From density inequalities to an energy bound: Gd²³⁺

Gd²³⁺ (niobium-like gadolinium) has 41 electrons and a fixed nucleus, with H = Σᵢ(−½∇ᵢ² − 64/rᵢ) + W (continuum, nonrelativistic, atomic units), where W sums 1/rᵢⱼ over 820 pairs. A state with density ρ has kinetic energy T ≥ K∫ρ^(5/3) with K = 2.235 (Lieb–Thirring, with Frank, Hundertmark, Jex and Nam's constant), and ⟨W⟩ ≥ D(ρ) − C∫ρ^(4/3) with C = 1.68 (Lieb–Oxford), where D is the Hartree energy. Use them to bound Gd²³⁺'s lowest energy E.

Bounds are rounded outwards (lower ones down, upper ones up). Gaps and percentages come from the printed numbers.

The Hartree–Fock determinant [Kr] 4d⁵ ⁶S gives E ≤ −10594. It has T = 10594 against K∫ρ^(5/3) = 7820, and a repulsion 212 below its Hartree energy against the allowance C∫ρ^(4/3) = 458 (ρ spherically averaged). So Lieb–Thirring gives away 2774, or 26% of T, and Lieb–Oxford 246.

Without W, Lieb–Thirring gives E ≥ −1.471 × 64² × 41^(1/3) ≥ −20777, where the exact shells give −64²(2/2 + 8/8 + 18/18 + 13/32) ≥ −13952. To keep W, use D(ρ) ≥ ∫Vρ − D(σ), which drops D(ρ − σ) ≥ 0. Here σ is a sum of Gaussians of charges q and radii a, with the potential V = Σq erf(r/a)/r. Then E ≥ 41μ − D(σ) + ∫min[Kρ^(5/3) − Cρ^(4/3) − (64/r − V + μ)ρ], minimized over ρ at each point. With (q, a) = (0.6, 0.0061), (3.7, 0.029), (12, 0.092), (24.5, 0.25) and μ = −37, E ≥ −16540. That is still 2588 below the bare shells.

Instead, apply Lieb–Thirring only to a share ε of T, just to tame the concave term, and keep the rest exact. As f(ρ) = εKρ^(5/3) − Cρ^(4/3) ≥ −C²ρ/(4εK), that costs about εT + 41C²/(4εK) = 10594ε + 12.9/ε, which suggests ε ≈ 0.035. The full bound is best at ε = 0.034, which leaves 41 electrons in h = −0.483∇² − 64/r + V − C²/(0.136K), a shift of about 9.29. Then (q, a) = (1.2, 0.013), (5.5, 0.055), (16.6, 0.16), (17.8, 0.44) gives D(σ) ≤ 3134.69 (the unrounded sum of self-energies near 44.2, 219, 687, 287 and cross terms near 132, 140, 54.8, 609, 249, 712) and, per electron, the lower bounds 1s² −1803.36, 2s² −312.16, 2p⁶ −297.93, 3s² −93.77, 3p⁶ −87.57, 3d¹⁰ −76.05, 4s² −42.52, 4p⁶ −40.04, 4d⁵ −35.64, so E ≥ −7995.56 − 3134.69 ≥ −11131.

A better line under f is a tangent to its convex envelope g, taken at the local value of σ: f(ρ) ≥ g(σ) + g′(σ)(ρ − σ). For ε = 0.048, g = f above ρ = (C/(2εK))³ = 480, where the determinant has about 10 electrons. Now h = −0.476∇² − 64/r + V + g′(σ), with (q, a) = (0.16, 0.0069), (1.2, 0.016), (5.5, 0.057), (16.3, 0.16), (17.8, 0.43). The tables give its terms at a few radii (adding V's parts as rounded), and then its filled levels beside the unscreened ones.

r | σ | V | g′(σ)
0.01 | 52200 | 15 + 75 + 108 + 115 + 47 = 360 | 166
0.02 | 16500 | 8 + 55 + 105 + 114 + 47 = 329 | 58.9
0.05 | 3160 | 3 + 24 + 86 + 111 + 46 = 270 | 5.63
0.1 | 767 | 2 + 12 + 54 + 102 + 46 = 216 | −5.52
0.2 | 182 | 0.8 + 6.0 + 27.5 + 75.2 + 43.5 = 153.0 | −6.58
0.5 | 10.4 | 0.3 + 2.4 + 11.0 + 32.6 + 32.0 = 78.3 | −6.58
1 | 0.18 | 0.2 + 1.2 + 5.5 + 16.3 + 17.8 = 41.0 | −6.58

subshell | electrons | −64²/(1.904n²) | determinant's orbital energy | level ≥
1s | 2 | −2151 | −1773 | −1742.35
2s | 2 | −538 | −308 | −305.84
2p | 6 | −538 | −294 | −293.60
3s | 2 | −239 | −88.9 | −90.98
3p | 6 | −239 | −82.5 | −85.35
3d | 10 | −239 | −70.8 | −74.71
4s | 2 | −134 | −35.5 | −40.04
4p | 6 | −134 | −32.8 | −37.72
4d | 5 | −134 | −28.4 | −33.50

With D(σ) ≤ 3144.00 (the unrounded sum of self-energies near 1.48, 35.9, 212, 662, 294 and cross terms near 12.4, 17.3, 18.4, 7.47, 126, 137, 56.0, 596, 255, 714) and ∫[σg′(σ) − g(σ)] ≤ 127.02, E ≥ −7773.04 − 3144.00 − 127.02 ≥ −11045. Other shares, with σ refitted, give:

ε | constant shift: E ≥ | tangent: E ≥ | gain
0.01 | −11784 | −11783 | 1
0.02 | −11244 | −11229 | 15
0.1 | −11668 | −11148 | 520
0.2 | −13045 | −11454 | 1591

Evaluating each step in the determinant splits the gap (uncertified):

step | constant, ε = 0.034 | tangent, ε = 0.048
Lieb–Oxford | 246 | 246
Lieb–Thirring on εT | 94 | 133
replacing f by a line | 188 | 65
D(ρ − σ) | 1 | 1
the rest (orbital relaxation, mesh and rounding) | 8 | 6

The pointwise, constant and tangent bounds miss the determinant by 56%, 5.1% and 4.3% of its energy. In the last, Lieb–Oxford causes 55% of the gap. The bound −11045 closes 87% of the bare shells' gap. Onsager's smearing, which needs no share of T, gives the best bound, E ≥ −10793. The pointwise, constant and tangent bounds took 0.5, 0.9 and 5 seconds, but the constant one started from the σ of Onsager's bound, which took 3.